Six-state clock model on the stacked triangular lattice, with J₁, J₂ and J₃

The infinite stacked triangular lattice consists of the integer points (x, y, z), with metric R² = x² + xy + y² + 2z². Each site has an angle φ that is a multiple of 60°, and H = Σ 2J cos(φᵢ − φⱼ), counting each pair once, with couplings labelled by symmetry class.

class | R² | example | pairs per site
1 | 1 | (0,0,0) to (1,0,0) | 3
2 | 2 | (0,0,0) to (0,0,1) | 1
3 | 3 | (0,0,0) to (1,0,1), Δz = ±1 | 6

Bound the ground-state energy per site, E₀, for (J₁, J₂, J₃) = (1, 1, 1), (3, 1, −1) and (3, −1, 1).

With spatial averages C = ⟨2cos(φᵢ − φⱼ)⟩, the energy per site is E = 3J₁C₁ + J₂C₂ + 6J₃C₃. An inequality that holds in every state of a small cluster can be averaged over all the cluster's symmetry images. That makes it a linear constraint on these moments in any configuration, periodic or not. Below, a, b, c, … are the values on a cluster's sites, in order, and brackets give the classes of their pairs. Each step adds a constraint that the last optimum violates, and minimizes E again. The steps were picked from a wider search, with the final certificate known.

For (1, 1, 1), E = 3C₁ + C₂ + 6C₃. Term by term, E ≥ −20 at the moments (C₁, C₂, C₃) = (−2, −2, −2).
On the triangle a (0,0,0), b (0,1,0), c (1,0,1) [ab in class 1; ac, bc in 3], with [ab] for 2cos(a − b), 2[ab] + 3[ac] + 3[bc] ≥ −8 in all 6³ states, so L₁ = 4 + C₁ + 3C₃ ≥ 0. It was −4 at the last optimum; now linear programming gives E ≥ −12 at (−2, −2, −2/3).
On the right triangle a (0,0,0), b (1,0,0), c (0,0,1) [ab in 1; ac in 2; bc in 3], [ab] + 2[ac] + [bc] ≥ −4 in all 6³ states, so L₂ = 4 + C₁ + 2C₂ + C₃ ≥ 0. It was −8/3; now E ≥ −32/3 at (−2, −2/3, −2/3).
On (0,0,0), (1,0,0), (0,1,0) [all pairs in class 1], [ab] + [ac] + [bc] ≥ −3 in all 6³ states, so L₃ = 1 + C₁ ≥ 0. It was −1; now E ≥ −10 at (−1, −1, −1).
On the tetrahedron a (0,0,0), b (0,1,0), c (0,0,1), d (1,0,1) [ab, cd in 1; ac in 2; ad, bc, bd in 3], 3[ab] + 2[ac] + 3[ad] + 3[bc] + 4[bd] + 3[cd] ≥ −12 in all 6⁴ states, so L₄ = 6 + 3C₁ + C₂ + 5C₃ ≥ 0. It was −3; now E ≥ −8 at (2, −2, −2).
The certificate is E + 8 = L₄ + (2 + C₃), in which no term is negative. From above, a search of periodic cells suggests φ = 240° where z ≡ 0 mod 2; otherwise φ = 60° (2-site cell). Per cell 2cos(φᵢ − φⱼ) sums to 12 over 6, −4 over 2 and −24 over 12 pairs, which matches the optimum, so E₀ = −8.
Relative to the ordering energy (a uniformly random configuration’s energy minus this one’s), 8, the gap went 150%, 50%, 33%, 25%, 0, and dropping one constraint reopens it to 25% (L₄). For general couplings the multipliers are 3J₁ − 3J₂ on L₁, J₂ on L₄ and 4J₂ + 6J₃ − 9J₁ on (2 + C₃). Varying J₂ alone, the proof holds for 3/4 ≤ J₂ ≤ 1. Below 3/4 the structure is beaten by φ = 240° where x − y ≡ 0 mod 3; φ = 120° for 1; otherwise φ = 0° (3-site cell), with moments (−1, 2, −1).

For (3, 1, −1), E = 9C₁ + C₂ − 6C₃. With L₁ to L₄, E ≥ −23 at (−1, −2, 2).
On the sites of L₁, 2[ab] − 3[ac] − 3[bc] ≥ −8 in all 6³ states, so L₅ = 4 + C₁ − 3C₃ ≥ 0. It was −3; now E ≥ −17 at (−1, −2, 1).
The certificate is E + 17 = 7L₃ + 2L₅ + (2 + C₂). Take φ = 300° where 2x − 2y + 3z ≡ 0 mod 6; φ = 240° for 1; φ = 180° for 2; φ = 120° for 3; φ = 60° for 4; otherwise φ = 0° (6-site cell). Per cell 2cos(φᵢ − φⱼ) sums to −18 over 18, −12 over 6 and 36 over 36 pairs, which matches the optimum, so E₀ = −17.
Relative to the ordering energy, 17, the gap went 35%, 0, and dropping one constraint reopens it to 37% (L₃) or 35% (L₅). As C₃ = 1 + (1/3)L₃ − (1/3)L₅, any configuration within ε of E₀ has 1 − (1/6)ε ≤ C₃ ≤ 1 + (1/21)ε.

For (3, −1, 1), E = 9C₁ − C₂ + 6C₃. With L₁ to L₅, E ≥ −17 at (−1, 2, −1).
The certificate is E + 17 = 2L₁ + 7L₃ + (2 − C₂). Take φ = 240° where x − y ≡ 0 mod 3; φ = 120° for 1; otherwise φ = 0° (3-site cell). Per cell 2cos(φᵢ − φⱼ) sums to −9 over 9, 6 over 3 and −18 over 18 pairs, which matches the optimum, so E₀ = −17.
Relative to the ordering energy, 17, dropping one constraint reopens the gap to 32% (L₃). Dropping just L₁ costs nothing. The simpler choice of φ = 240° where z ≡ 0 mod 2; otherwise φ = 60° (2-site cell) has moments (2, −2, −2), so the certificate's nonzero terms are L₃ = 3 and 2 − C₂ = 4, and it lies 7·3 + 4 = 25 above the lower bound.

The searches whose results were kept took 0.09 s, with candidate clusters already listed.